²¹F in the d5/2–s1/2–d3/2 shell model with a contact force, spin 5/2

²¹F is modelled as one proton and four neutrons outside an inert ¹⁶O core, in the finite basis of the orbits 0d5/2, 1s1/2 and 0d3/2 at ε = 0, 0.9 and 5.1 MeV. They interact only through the contact force −C b³ δ(r₁ − r₂), for oscillator orbitals of length b, with C = 100 MeV for pairs of isospin 0 and 60 MeV for isospin 1. Bound E, the lowest of the 177 levels with spin I = 5/2.

Bounds are rounded outwards (lower ones down, upper ones up). Gaps come from the printed numbers, and each set of other percentages is rounded to sum to 100%, counting any unlisted rest.

Diagonal elements of the interaction V, in MeV:
d5/2–d5/2, J = 0…5: −3.00, −2.71, −0.69, −1.52, −0.29, −2.38
d5/2–s1/2, J = 2, 3: −0.79, −1.98 (T = 0) and −0.71, 0 (T = 1)
d5/2–d3/2, J = 1…4: −6.00, −2.38, −1.24, −2.38 (T = 0) and 0, −0.34, 0, −1.14 (T = 1)
s1/2–s1/2, J = 0, 1: −2.44, −4.07
s1/2–d3/2, J = 1, 2: −1.98, −1.19 (T = 0) and 0, −0.48 (T = 1)
d3/2–d3/2, J = 0…3: −2.00, −2.00, −0.40, −2.00
Between J = 0 pairs in d5/2, s1/2, d3/2, V ≈ [−3.00, −1.03, −2.45; −1.03, −2.44, −0.84; −2.45, −0.84, −2.00].

Average over all determinants of protons (d5/2)¹, neutrons (d5/2)⁴. Pair counts times means of the unrounded V, isospin 0 then 1, are (7/3)·(−2.143) + (23/3)·(−0.600) for d5/2–d5/2. With Σε = 0, this centroid, taken without regard to spin, is −9.60.

H is the sum over 10 pairs of V + (ε₁ + ε₂)/4, whose lowest eigenvalues, with their (J, T), are at least −8.399 (1, 0), −4.846 (0, 1), −3.357 (3, 0) and −2.613 (1, 0). So E ≥ 10·(−8.399) ≥ −83.99. By Sasaki's bound one pair state holds at most (5 − 1)/2 = 2 pairs, so filling the multiplets gives E ≥ 6·(−8.399) + 4·(−4.846) ≥ −69.78.

Minimizing ⟨H⟩ over two-body density matrices that obey necessary conditions gives a lower bound. Coupled to good angular momentum, the matrix has 63 entries, with ⟨I²⟩ = 35/4 (which fixes the spin only on average) and ⟨T²⟩ ≥ 15/4. D, Q and G require ⟨O†O⟩ ≥ 0 for O = aa, a†a† and a†a, and T1 and T2 require ⟨O†O + OO†⟩ ≥ 0 for a†a†a† and a†a†a, in blocks labelled by the rank and isospin of O. Where a row's optimum clearly violates a block not yet imposed, one is named. The last row gives up isospin averaging, to fix exactly Z = 1 valence proton.
conditions | blocks, largest size | E ≥ | gap | violated eigenvalue | time
D | 10, 5 | −36.85 | 323% | G(1, 0): −0.44 | 20 ms
DQ | 20, 5 | −36.85 | 323% | G(1, 0): −0.44 | 30 ms
DG | 22, 8 | −24.08 | 125% | T2(5/2, 1/2): −0.13 | 50 ms
DQG | 32, 8 | −24.08 | 125% | T2(5/2, 1/2): −0.13 | 60 ms
+T1 | 45, 22 | −24.08 | 125% | T2(5/2, 1/2): −0.13 | 0.2 s
+T2 | 60, 66 | −21.49 | 85% | – | 1 s
+sharp Z | 64, 130 | −17.48 | 22% | – | 23 s
From above, diagonalization (579 states, 20 ms) gives −16.04. So −17.48 ≤ E ≤ −16.04 MeV, with the lower bound from the +sharp Z row, whose own certificate isn't printed. Gaps to that upper bound are shares of 6.44 MeV, the trial state's gain below the centroid.

In the trial state, the DQG certificate's squares make up its gap of 8.04 MeV (D 59%, G 41%). Of its 12 G blocks, these matter most. Listed, from unrounded values, are the lowest eigenvalue at the DQ optimum, the MeV lost if the block is dropped, its squares' value in the trial state, and the main transitions in its leading square.
block | eigenvalue | loss | value | transitions
(1, 0) | −0.44 | 3.6 | 0.80 | 58% d3/2→d5/2, 15% d3/2→d3/2, 13% s1/2→s1/2
(3, 0) | −0.11 | 2.7 | 0.97 | 41% d3/2→d5/2, 41% d5/2→d5/2, 16% d3/2→d3/2
(2, 0) | −0.38 | 1.9 | 0.75 | 52% d3/2→s1/2, 29% s1/2→d5/2, 9% d5/2→s1/2
(2, 1) | 0.03 | 0.080 | 0.60 | 30% d3/2→s1/2, 20% d3/2→d3/2, 16% d5/2→d5/2
(4, 1) | 0.06 | 0.0057 | 0.13 | 92% d3/2→d5/2, 5% d5/2→d5/2

The orbits' occupations (uncertified), and the number of pairs in the fullest J = 0 isotriplet:
optimum | d5/2 | s1/2 | d3/2 | pairs
DQ | 2.32 | 1.36 | 1.32 | 3.37
DQG | 3.12 | 1.13 | 0.75 | 0.41
+T1 | 3.12 | 1.13 | 0.75 | 0.41
+T2 | 3.12 | 1.14 | 0.73 | 0.94
diagonalization | 4.14 | 0.49 | 0.37 | 1.35

The lowest level of each of these spins, with the same H, has these two lower bounds and upper bound:
I | DQG | +T2, proton number fixed exactly | E ≤
1/2 | −24.71 | −17.91 | −16.17
3/2 | −24.56 | −17.87 | −14.53
5/2 | −24.08 | −17.48 | −16.04
7/2 | −23.02 | −16.64 | −13.48
9/2 | −21.58 | −15.41 | −13.95
11/2 | −19.75 | −13.69 | −11.51
13/2 | −17.40 | −11.41 | −10.40
These figures can't order I = 3/2, 5/2 or 7/2 against I = 1/2. Above the I = 1/2 level, I = 9/2 lies at 0.76 to 3.96, I = 11/2 lies at 2.48 to 6.40 and I = 13/2 lies at 4.76 to 7.51 MeV.